A one-dimensional cluster A₂BC with contact forces

The real line holds two bosons A of mass 1, one particle B of mass 2 and a fixed centre C. H = Σpᵢ²/2mᵢ + Σgᵢⱼδ(xᵢ − xⱼ) over six pairs (ħ = 1), where g(AA) = −2, g(AB) = 1, g(AC) = −2 and g(BC) = −1. Is A₂BC stable, and where is the bottom E of its spectrum?

Decimal bounds are rounded outwards (lower ones down, upper ones up). Percentages come from the printed bounds.

A pair of reduced mass μ has the cusp exp(−κ|x|), with κ = −μg: κ(AA) = 2 × 1/2 = 1, κ(AB) = −1 × 2/3 = −2/3, κ(AC) = 2 × 1 = 2 and κ(BC) = 1 × 2 = 2. So A₂ is bound at −½ × 1 × 2 = −1, AC is bound at −½ × 2 × 2 = −2 and BC is bound at −½ × 2 × 1 = −1.

Share each particle's kinetic energy equally among its attractive pairs (two for A, one for B), which then have reduced masses μ(AA) = 1, μ(AC) = 2 and μ(BC) = 2. Dropping the AB repulsion leaves E ≥ −Σμg²/2 = −11.

Barta: E is at least the least Hψ/ψ of any positive ψ. The product ψ of the six cusps cancels every δ, and decays in each gap at the rate a = Σκ of the pairs spanning it. With vᵢ = −∂ᵢ ln ψ/mᵢ, the six orderings up to reflection have
ordering | a | v | Hψ/ψ = −Σ½mv² | probability
AABC | 7/3, 8/3, 6 | −7/3, −1/3, −5/3, 0 | −49/18 − 1/18 − 25/9 = −50/9 | 91/1810
AACB | 7/3, 8/3, 2/3 | −7/3, −1/3, 0, 1/3 | −49/18 − 1/18 − 1/9 = −26/9 | 819/1810
ABAC | 7/3, 13/3, 6 | −7/3, −1, −5/3, 0 | −49/18 − 1 − 25/18 = −46/9 | 28/905
ABCA | 7/3, 13/3, 7/3 | −7/3, −1, 0, 7/3 | −49/18 − 1 − 49/18 = −58/9 | 72/905
ACAB | 7/3, 13/3, 2/3 | −7/3, 0, 11/3, 1/3 | −49/18 − 121/18 − 1/9 = −86/9 | 252/905
BAAC | 2/3, 13/3, 6 | −1/3, −11/3, −5/3, 0 | −1/9 − 121/18 − 25/18 = −74/9 | 98/905
The least value, in ACAB, proves E ≥ −86/9 ≥ −9.5556. The probabilities go as 1/Πa, and averaging gives E ≤ −3154/543 ≤ −5.8084.

The v need not be a gradient. Squaring ∂ᵢ + mᵢvᵢ proves E ≥ −max Σ½mv² whenever the separation speeds of two neighbours, before and after their exchange, add up to at least −2g: 4 for AA, −2 for AB, 4 for AC and 2 for BC. The centre C keeps v = 0. The optimum rounds to this, with v reversed and negated in mirror images.
ordering | v | Σ½mv²
AABC | −2.2, −0.13, −2.03, 0 | 6.54935
AACB | −3.4, −1.4, 0, 0 | 6.76
ABAC | −2.78, −1.24, −1.27, 0 | 6.20825
ABCA | −1.74, −1.04, 0, 2.79 | 6.48745
ACAB | −2.6, 0, 2.6, 0 | 6.76
BAAC | 0, −3.4, −1.4, 0 | 6.76
In ACAB, for instance, AC has 2.6 + 1.4 = 4 with CAAB, CA has 2.6 + 1.4 = 4 with AACB and AB has −2.6 + 0.7 = −1.9 with ACBA. Hence E ≥ −6.76.

For an upper bound, let the rate in a gap depend freely on the two groups that it separates: a = 2.9 for A–ABC, 0.01 for B–A₂C, 4.3 for C–A₂B, 4.3 for A₂–BC and 2.9 for AB–AC.
ordering | probability | v | Σ½mv² | contacts Σga
AABC | 0.0007 | −2.9, −1.4, 0, 0 | 5.185 | −5.8 + 4.3 − 4.3 = −5.8
AACB | 0.2862 | −2.9, −1.4, 0, 0.005 | 5.185 | −5.8 − 8.6 − 0.01 = −14.41
ABAC | 0.0010 | −2.9, 0, −1.4, 0 | 5.185 | 2.9 + 2.9 − 8.6 = −2.8
ABCA | 0.0015 | −2.9, 0, 0, 2.9 | 8.410 | 2.9 − 2.9 − 5.8 = −5.8
ACAB | 0.4244 | −2.9, 0, 2.89, 0.005 | 8.381 | −5.8 − 5.8 + 0.01 = −11.59
BAAC | 0.2862 | −0.005, −2.89, −1.4, 0 | 5.156 | 0.01 − 5.8 − 8.6 = −14.39
The unrounded entries give E ≤ −6.6397, and sums of 3, 8 and 24 such functions, with identical particles told apart and then symmetrized, give −6.6654, −6.6831 and −6.6937 (1.4 s).

Against E ≤ −6.6937, relative gaps are 64% for shared kinetic energy, 43% for Barta and 0.99% for the unrounded v, whose bound is −6.76 (20 ms). Dropping the AB repulsion lowers that to −7.755.

The same bound on the fragments gives thresholds of at least −6.7600 for B + A₂C, at least −2.2950 for A + ABC, −2 for AB + AC, −2 for A₂ + BC and at least −1.0001 for C + A₂B. The upper bound is not below the value for B + A₂C, so stability is left open.